Ground-state energy of a 2:1 mixture of vortices with Z = 3 and 4 in 2 dimensions

Classical vortices of the species P and Q, with charges Z = 3 and 4, fill a plane in the proportions 2:1. The pair energy is −Z_i Z_j ln r. A rigid background of charge density −1 neutralizes them, so a formula unit takes the area 10. Bound E₀, the infimum of the energy per formula unit P₂Q over all periodic arrangements, with any cell.

Bounds are rounded outwards (lower ones down, upper ones up). Gaps and other differences come from the printed bounds.

Spread each charge over a disc of radius a. That can only lower the repulsions, and the smeared system's field energy is nonnegative. Undoing the self-energy and the change in the background's attraction leaves (Z²/2)(ln a − 1/4) − πZa²/4 per particle (Onsager, Lieb and Narnhofer). With one radius for all, the best area is ΣZ²/ΣZ = 34/10, so a = 1.040 and E₀ ≥ −12.079 (bounds use the unrounded a). It's better to let each cover just the background that it neutralizes, which gives Z²(½ ln a − 3/8):
species | a | bound per particle | number
P | 0.97721 | −3.4787646 | 2
Q | 1.1284 | −5.0337421 | 1
The sum is E₀ ≥ −11.9913.

Neutral crystals can coexist as thick slabs, and their energies add. The table gives Ewald energies per particle. It has the pure crystals and the best compounds tried (overall or for this composition), whose free parameters are tuned within a range.
formula | structure type | if unmixed | change | value, at most
P | triangular | – | – | −3.4731507
Q | triangular | – | – | −5.0237619
PQ₂ | centred honeycomb | −4.5068915 | 0.010 | −4.4968678
PQ₂ | double rows (b/a = 4.93) | −4.5068915 | 0.013 | −4.4937318
P₂Q | centred honeycomb | −3.9900211 | 0.0065 | −3.9835247
P₂Q | double rows (b/a = 4.82) | −3.9900211 | 0.018 | −3.9725153
P₂Q | snub square | −3.9900211 | 0.23 | −3.7610809
PQ₃ | centred kagome | −4.6361091 | 0.019 | −4.6175631
The lowest combination with the right composition is 2 P + Q, with E ≤ −11.970063. This state is 0.021237 above the better smearing bound. Overlaps account (from unrounded values) for 6.7% (P–P) and 5.9% (Q–Q), and field energy for the rest.

More generally, replace each pair energy by a smooth h_ij(r) that is no larger. If the matrix of Fourier transforms ĥ_ij(k) is positive semidefinite, the sum of h over all pairs and self-pairs is a sum of squares over k, so keeping k = 0 alone gives E₀ ≥ [Σ n_i n_j ∫(h_ij − v_ij)/10 − Σ n_i h_ii(0)]/2, where n = 2, 1 and v_ij is the true pair energy. A semidefinite program takes h_ij as a Gaussian-smoothed pair energy plus a polynomial in r² times a Gaussian, and interval arithmetic verifies it. Its dual is the relaxed optimum, a set of neighbour shells (uncertified, and counted only above 0.02 neighbours) that no crystal need have. The uniform discs aren't among these functions, which is why a low degree can do worse. The table has the nearest shell of each kind of pair. Gaps are relative to ΣZ² = 34, the coupling of a formula unit.
method | P around P | Q around P | Q around Q | lower bound | gap | seconds (per Gaussian width)
one radius | – | – | – | −12.079 | 0.32% | –
own radii | – | – | – | −11.9913 | 0.062% | –
degree 3 | 4.65 at 1.88 | 1.65 at 2.03 | 3.23 at 2.18 | −12.0037 | 0.099% | 0.1
degree 7 | 4.15 at 1.86 | 1.73 at 2.01 | 2.9 at 2.16 | −11.97343 | 0.0099% | 0.2
degree 15 | 3.39 at 1.86 | 2.42 at 2.01 | 1.58 at 2.16 | −11.970865 | 0.0024% | 0.5
degree 25 | 3.27 at 1.86 | 2.52 at 2.01 | 1.39 at 2.16 | −11.970777 | 0.0021% | 1.0
So −11.970777 ≤ E₀ ≤ −11.970063. For comparison, P has 6 P around P at 1.86; Q has 6 Q around Q at 2.15.

Do the species mix? For one species with Z = 1 at density 1, the same method proves an energy ε of at least −0.66055872 per particle. By scaling, a fully separated state, whatever its crystals, has E ≥ Σ n Z²(ε + ¼ ln Z) ≥ −11.970064, and the pure crystals above give E ≤ −11.970063. No trial state here is below −11.970064, so the bounds only show that mixing saves at most 0.000714 per formula unit.